The saturation field of the spin-½ Heisenberg ladder with unequal legs, and with ring exchange

Each cell n ∈ ℤ has spins aₙ and bₙ of length ½ (ħ = 1), and

H = H₀ − h Sᶻ_total, with H₀ = Σₙ [aₙ·aₙ₊₁ + 2 bₙ·bₙ₊₁ + 0.75 aₙ·bₙ − 0.5 R(aₙ, bₙ, bₙ₊₁, aₙ₊₁)],

where R is the cyclic permutation of four spins plus its inverse. Bracket h_sat, the least h at which the polarized state is a ground state.

Bounds and percentage ranges are rounded outwards (lower ends down, upper ends up), but values after ≈ are rounded to the nearest. Excesses come from the printed numbers.

The polarized state has ⟨H₀⟩ = 1/4 + 2 × 1/4 + 0.75 × 1/4 − 0.5 × 2 = −0.0625 per cell. A magnon (one spin lowered by a step) of momentum k costs an eigenvalue of h + T, where the Hermitian matrix T has

T_aa = 0.625, T_bb = −0.375 + cos k, T_ab = −0.625.

With u = cos k, det(h + T) = h² + uh + 0.25h + 0.625u − 0.625. This is h(h + 1.25) at k = 0 and h² − 0.75h − 1.25 at k = π. Over all k, the largest root in h occurs at k = π. Below it a magnon lowers the energy, so h_sat ≥ h₁ = (3 + √89)/8 ≈ 1.55425.

N magnons that change H₀ by E prove h_sat ≥ −E/N. On Bloch sums of the magnon pairs a₁b₁, a₁b₂, b₁a₂ and b₁b₂ with momentum 0, H₀ changes by [[−1, 1.5, 1.5, −1], [1.5, −0.75, −1, −0.125], [1.5, −1, −0.75, −0.125], [−1, −0.125, −0.125, 0.25]], with lowest level at most −3.5992, so h_sat ≥ 1.7996, above h₁. Each row below limits the span from the first magnon to the last, in sites ordered a₁, b₁, a₂, …, which cramps the larger N.

N | greatest span | states | momentum | mean span | h_sat ≥ | above h₁?
2 | 48 | 96 | 0 | 1.6 | 1.8470 | yes
3 | 24 | 552 | π | 10.6 | 1.7404 | yes
4 | 16 | 1120 | 0 | 8.8 | 1.8270 | yes
5 | 12 | 990 | π | 8.8 | 1.7203 | yes
6 | 12 | 1584 | 0 | 10.0 | 1.7299 | yes

The two magnons favour a₁b₁ (44%), a₁b₂ (26%) and b₁a₂ (26%), with the rest spread over other configurations. A matrix-product state of bond dimension 16 has ⟨H₀⟩ ≤ −1.96896 and ⟨Sᶻ⟩ ≥ 0.00001 per cell, which gives h_sat ≥ (−0.0625 + 1.96896)/(1 − 0.00001) ≥ 1.9064.

From above, H is the sum of the translates of

K = a₁·a₂ + 2 b₁·b₂ + (3/8) (a₁·b₁ + a₂·b₂) − (1/2) R(a₁, b₁, b₂, a₂) − h[(1/2) (aᶻ₁ + aᶻ₂ + bᶻ₁ + bᶻ₂)],

whose polarized state lies below all its states with 1, 2, 3 and 4 magnons beyond h ≈ 1.554, 3.044, 0.518 and 0.000, so h_sat ≤ 3.044. Longer runs of sites, and added terms that cancel between translates, give these upper bounds:

best cluster tried of each length | equal shares | best terms added | excess over 1.9064 | time
a₁…b₂ | 3.044 | 3.044 | 60% | 0.04 s
b₁…b₃ | 3.003 | 2.306 | 21% | 0.06 s
a₁…b₃ | 2.525 | 2.005 | 5.2% | 0.09 s
a₁…a₄ | 2.589 | 1.994 | 4.6% | 0.2 s
a₁…b₄ | 2.315 | 1.994 | 4.6% | 0.3 s
b₁…b₅ | 2.582 | 1.929 | 1.2% | 3 s

So 1.9064 ≤ h_sat ≤ 1.929, which exceeds h₁ by 22.6 to 24.2%. The lower bound comes from the matrix-product state, and the upper from the row b₁…b₅, by separate certificates that are not printed.